Density-matrix conditions for a C₁₀H₁₀ non-Kekulé diradical with one square in the Hubbard model

The molecule is C₁₀H₁₀, with the SMILES [CH2]C([CH2])=CC1=CC(C=C)=C1. Its 10 carbons, numbered in that order, have one π orbital each, and the 10 bonds are 1–2–3, 4–5–6–7–8–9, 2–4, 5–10 and 7–10. The Hamiltonian is H = −t Σ hᵢⱼ + U Σ nᵢ↑nᵢ↓, where hᵢⱼ = Σσ (c†ᵢσ cⱼσ + h.c.) hops along a bond. Here t = 1 and U = 1, so energies are in units of t.

We bound E₀, the lowest energy of this finite lattice model with 10 π electrons and any spin, by minimizing ⟨H⟩ under conditions that every two-electron density matrix obeys. The dual solutions are verified in interval arithmetic.

Bounds are rounded outwards (lower ones down, upper ones up, after a tiny safety margin that can shift even round values). Gaps, gains and their percentages come from the printed numbers.

The Hückel levels are ±2.309, ±1.759, ±1.183, ±0.416 and 0 (twice), so 10 free electrons leave an open shell, with two in the two orbitals at 0. The best determinant found, with Sᶻ = 1, gives E₀ ≤ −9.1209 and a Lanczos vector of spin 1 over 63,504 determinants gives E₀ ≤ −9.2835, a correlation energy of 0.1626.

Averaged over spin rotations and the four permutations of the atoms that preserve H, the one- and two-electron density matrices have 1331 distinct entries, which fix ⟨H⟩ and are tied by ⟨Σnᵢ⟩ = 10 and ⟨c†c(Σnᵢ − 10)⟩ = 0. Condition D asks for ⟨A†A⟩ ≥ 0 for every combination A of products cc, which gives blocks of 55 singlet and 45 triplet pairs. Alone, it lets all 45 electron pairs take the ground state of two electrons with the one-body terms divided by 9. That energy is at least −0.4666 for a singlet and −0.4521 for a triplet, so E₀ ≥ 45×(−0.4666) = −20.9970. This puts 8.73 electrons in one orbital.

Q does the same for c†c†, and G for c†c less a constant, with 100 charge and 100 spin operators. T1 and T2 ask for ⟨A†A + AA†⟩ ≥ 0 with A made of ccc or of c†cc, in which three-electron terms cancel; T2 has 1000 spin-½ and 450 spin-3/2 operators. Symmetry splits the blocks further.

conditions | largest block | seconds | E₀ ≥ | gap/correlation energy
DQ | 38 | 2.0 | −9.832 | 337%
DG | 66 | 5.3 | −9.3582 | 46%
DQG | 66 | 6.0 | −9.3449 | 38%
DQG + T1 | 184 | 24 | −9.3075 | 15%
DQG + T2 terms within a bond | 66 | 6.8 | −9.3449 | 38%
DQG + T2 terms on any two atoms | 182 | 11 | −9.3265 | 26%
DQG + T1 + T2 | 560 | 300 | −9.2928 | 5.7%

The optima found violate the missing conditions by these lowest eigenvalues, for A with a unit vector of coefficients over distinct products of spin orbitals.

optimum | Q (singlet, triplet) | G (charge, spin) | T1 (spin ½, 3/2) | T2 (spin ½, 3/2)
D | −3.8, −3.8 | −10, −35 | −3.9, −3.9 | −35, −35
DQ | imposed | −0.23, −0.17 | −0.090, −0.025 | −0.25, −0.18
DG | −0.043, −0.0024 | imposed | −0.045, −0.012 | −0.064, −0.016
DQG | imposed | imposed | −0.0086, −0.011 | −0.011, −0.016
DQG + T1 | imposed | imposed | imposed | −0.0044, −0.0046

A most violated T2 operator at the DQG optimum has 0%, 73% and 27% of its weight on one, two and three atoms. Of the 0.0521 that T1 and T2 gain together, T1 alone brings 72% and T2 within bonds 0%. Taking one block out of DQG lowers its unrounded bound by 0.115 for G's spin block, 0.024 for G's charge block, 0.011 for D's singlets and 0.011 for Q's singlets, and by under 0.001 for D's triplets or Q's triplets. Some of the uncertified optimal moments compare with the symmetry-averaged trial state's as follows.

moment | DQ | DQG | all five | trial state
⟨n₁↑n₁↓⟩ | 0.083 | 0.130 | 0.139 | 0.141
⟨n₂↑n₂↓⟩ | 0.136 | 0.210 | 0.219 | 0.221
⟨n₄↑n₄↓⟩ | 0.121 | 0.197 | 0.204 | 0.206
⟨n₅↑n₅↓⟩ | 0.132 | 0.205 | 0.215 | 0.217
⟨n₆↑n₆↓⟩ | 0.087 | 0.142 | 0.154 | 0.156
⟨h₁₂⟩ | 1.240 | 1.238 | 1.245 | 1.249
⟨h₂₄⟩ | 0.797 | 0.858 | 0.850 | 0.844
⟨h₄₅⟩ | 1.469 | 1.455 | 1.468 | 1.476
⟨h₅₆⟩ | 0.764 | 0.800 | 0.798 | 0.795
⟨h₆₇⟩ | 1.050 | 1.045 | 1.055 | 1.059
⟨S₁·S₂⟩ | −0.403 | −0.213 | −0.202 | −0.201
⟨S₂·S₄⟩ | −0.146 | −0.098 | −0.086 | −0.082
⟨S₄·S₅⟩ | −0.499 | −0.262 | −0.261 | −0.261
⟨S₅·S₆⟩ | −0.152 | −0.091 | −0.087 | −0.082
natural occupation 4 | 1.949 | 1.931 | 1.935 | 1.943
natural occupation 5 | 1.000 | 1.000 | 1.000 | 1.000
natural occupation 6 | 1.000 | 1.000 | 1.000 | 1.000
natural occupation 7 | 0.051 | 0.069 | 0.065 | 0.057

As U varies, the first three rungs give these lower bounds.

U | best determinant | trial spin | E₀ ≤ | DQ | DG | DQG | last gap/correlation energy
−4 | −24.185 | 0 | −25.314 | −180.001 | −25.813 | −25.714 | 35%
1 | −9.1209 | 1 | −9.2835 | −9.832 | −9.3582 | −9.3449 | 38%
2 | −7.124 | 1 | −7.619 | −8.912 | −7.843 | −7.806 | 38%
4 | −4.510 | 1 | −5.314 | −7.685 | −5.778 | −5.718 | 50%
8 | −2.434 | 1 | −3.120 | −6.210 | −3.663 | −3.617 | 72%
16 | −1.241 | 1 | −1.652 | −4.631 | −2.068 | −2.051 | 97%